What does it cost to align the spins of Cs²⁰⁺?

Cs²⁰⁺ (bromine-like caesium) has 35 electrons and a fixed nucleus, with H = Σᵢ(−½∇ᵢ² − 55/rᵢ) + W (continuum, nonrelativistic, atomic units), where W sums 1/rᵢⱼ over 595 pairs. Bound the lowest energy E(S) at total spin S = 1/2, 7/2, 11/2, 17/2, 21/2, 25/2, 27/2, 33/2 and 35/2, and compare it with the ground state's, E₀.

Bounds, including those on the percentage cost of full polarization, are rounded outwards (lower ones down, upper ones up). Gaps and percentages come from the printed numbers.

The Hartree–Fock determinant [Ar] 3d¹⁰ 4s² 4p⁵ ²P° gives E₀ ≤ −7387. A multiplet of spin S or more has a component with 35/2 + S electrons up and 35/2 − S down, which fill levels separately. Without W, shell n holds n² of each at −1512.5/n²:

S | up, by shell | down, by shell | Σ 1/(2n²) | E(S) ≥
1/2 | 1 + 4 + 9 + 4 | 1 + 4 + 9 + 3 | 103/32 | −9737
7/2 | 1 + 4 + 9 + 7 | 1 + 4 + 9 | 103/32 | −9737
11/2 | 1 + 4 + 9 + 9 | 1 + 4 + 7 | 913/288 | −9590
17/2 | 1 + 4 + 9 + 12 | 1 + 4 + 4 | 223/72 | −9370
21/2 | 1 + 4 + 9 + 14 | 1 + 4 + 2 | 439/144 | −9223
25/2 | 1 + 4 + 9 + 16 | 1 + 4 | 3 | −9075
27/2 | 1 + 4 + 9 + 16 + 1 | 1 + 3 | 579/200 | −8758
33/2 | 1 + 4 + 9 + 16 + 4 | 1 | 129/50 | −7805
35/2 | 1 + 4 + 9 + 16 + 5 | 0 | 21/10 | −6353

This already excludes S = 35/2 for the ground state. Smearing the 35 electrons to Gaussians of width s lowers their repulsion, and their difference from a screening charge (charges q shaped like exp(−r²/a²)) has a positive Coulomb energy. Dropping that square gives Onsager's inequality W ≥ Σᵢu(rᵢ) − D, with u(r) = maxₛ[Σq erf(r/√(a² + s²))/r − 1/(√(2π)s)] and D = ΣΣqq′/√(π(a² + a′²)). That leaves independent electrons, whose lowest levels we add up. In −½∇² − 55/r + u with no condition on the spin, (q, a) = (1.7, 0.027), (6, 0.078), (17.1, 0.22), (10.1, 0.54) gives D ≤ 2111.24 and, per electron, the lower bounds 1s² −1297.42, 2s² −219.54, 2p⁶ −209.40, 3s² −62.49, 3p⁶ −58.01, 3d¹⁰ −49.51, 4s² −25.93, 4p⁵ −24.13, so E₀ ≥ −5430.97 − 2111.24 ≥ −7543.

Refitting the screening for each S, and taking a determinant of that spin, brackets each excitation energy:

S | determinant | E(S) ≤ | E(S) ≥ | E(S) − E₀
1/2 | [Ar] 3d¹⁰ 4s² 4p⁵ | −7387 | −7543 | 0 to 156
7/2 | [Ar] 3d¹⁰ 4s 4p³ 4d³ | −7377 | −7531 | 0 to 166
11/2 | [Ar] 3d⁸ 4s 4p³ 4d⁵ | −7323 | −7473 | 0 to 220
17/2 | [Ar] 3d⁵ 4s 4p³ 4d⁵ 4f³ | −7226 | −7366 | 21 to 317
21/2 | [Ne] 3s² 3p⁴ 3d⁵ 4s 4p³ 4d⁵ 4f⁵ | −7142 | −7276 | 111 to 401
25/2 | [Ne] 3s 3p³ 3d⁵ 4s 4p³ 4d⁵ 4f⁷ | −7052 | −7180 | 207 to 491
27/2 | 1s² 2s² 2p⁵ 3s 3p³ 3d⁵ 4s 4p³ 4d⁵ 4f⁷ 5s | −6848 | −6968 | 419 to 695
33/2 | 1s² 2s 2p³ 3s 3p³ 3d⁵ 4s 4p³ 4d⁵ 4f⁷ 5s 5p³ | −6195 | −6289 | 1098 to 1348
35/2 | 1s 2s 2p³ 3s 3p³ 3d⁵ 4s 4p³ 4d⁵ 4f⁷ 5s 5p³ 5d | −4869 | −4943 | 2444 to 2674

Here are the certificates for four of these rows. For S = 11/2, (q, a) = (1.7, 0.027), (6, 0.079), (14.8, 0.21), (12.4, 0.54) and D ≤ 2027.98 (the unrounded sum of self-energies near 42.7, 182, 416, 114 and cross terms near 138, 134, 44.0, 447, 154, 357). For S = 17/2, (q, a) = (1.7, 0.027), (6.2, 0.079), (12.2, 0.21), (14.8, 0.53) and D ≤ 1921.95 (the unrounded sum of self-energies near 42.7, 194, 283, 165 and cross terms near 142, 111, 53.5, 380, 193, 357). For S = 27/2, (q, a) = (1.8, 0.028), (5.7, 0.083), (9.3, 0.21), (18, 0.53) and D ≤ 1712.77 (the unrounded sum of self-energies near 46.2, 156, 164, 244 and cross terms near 132, 89.2, 68.9, 265, 216, 331). For S = 35/2, (q, a) = (2.1, 0.047), (6.7, 0.14), (16.2, 0.37), (9.9, 0.79) and D ≤ 1348.22 (the unrounded sum of self-energies near 37.4, 128, 283, 49.5 and cross terms near 108, 103, 29.6, 310, 93.3, 207). Lower bounds on the filled levels:

subshell | S = 11/2 | S = 17/2 | S = 27/2 | S = 35/2
1s | 1↑ 1↓ −1301.66 | 1↑ 1↓ −1307.23 | 1↑ 1↓ −1323.57 | 1↑ −1371.63
2s | 1↑ 1↓ −223.02 | 1↑ 1↓ −228.19 | 1↑ 1↓ −239.22 | 1↑ −262.10
2p | 3↑ 3↓ −213.01 | 3↑ 3↓ −218.33 | 3↑ 2↓ −230.38 | 3↑ −256.82
3s | 1↑ 1↓ −64.68 | 1↑ 1↓ −67.37 | 1↑ −72.47 | 1↑ −81.42
3p | 3↑ 3↓ −60.29 | 3↑ 3↓ −63.14 | 3↑ −68.61 | 3↑ −78.45
3d | 5↑ 3↓ −52.02 | 5↑ −55.37 | 5↑ −61.63 | 5↑ −72.57
4s | 1↑ −26.64 | 1↑ −27.42 | 1↑ −29.08 | 1↑ −32.48
4p | 3↑ −24.85 | 3↑ −25.64 | 3↑ −27.36 | 3↑ −30.95
4d | 5↑ −21.64 | 5↑ −22.48 | 5↑ −24.29 | 5↑ −27.99
4f | empty | 3↑ −18.66 | 7↑ −20.41 | 7↑ −23.83
5s | empty | empty | 1↑ −15.24 | 1↑ −16.49
5p | empty | empty | empty | 3↑ −15.75
5d | empty | empty | empty | 1↑ −14.36

So E(11/2) ≥ −5444.07 − 2027.98 ≥ −7473, E(17/2) ≥ −5443.97 − 1921.95 ≥ −7366, E(27/2) ≥ −5254.65 − 1712.77 ≥ −6968 and E(35/2) ≥ −3594.00 − 1348.22 ≥ −4943. As −7366 > −7387, every ground state of Cs²⁰⁺ has S ≤ 15/2. S = 11/2 is not excluded: its determinant is 64 above the best one, but its gap is 150. Between neighbouring rows the bounds prove E(25/2) < E(27/2), E(27/2) < E(33/2) and E(33/2) < E(35/2).

Each gap, split by evaluating the steps in the determinant, against its exchange energy X (uncertified):

S | gap | smearing loss | dropped square | the rest | X | gap/X
1/2 | 156 | 68 | 85 | 3 | 165 | 0.95
7/2 | 154 | 67 | 84 | 3 | 167 | 0.92
11/2 | 150 | 65 | 81 | 4 | 164 | 0.91
17/2 | 140 | 61 | 77 | 2 | 160 | 0.88
21/2 | 134 | 58 | 75 | 1 | 160 | 0.84
25/2 | 128 | 55 | 71 | 2 | 161 | 0.80
27/2 | 120 | 51 | 67 | 2 | 155 | 0.77
33/2 | 94 | 39 | 53 | 2 | 145 | 0.65
35/2 | 74 | 27 | 45 | 2 | 132 | 0.56

From S = 1/2 to 35/2 the antiparallel pairs, which no Fermi hole keeps apart, go from 306 to 0, and the smearing loss from 41% to 20% of X. Full polarization costs between 33.0% and 35.5% of the total binding energy.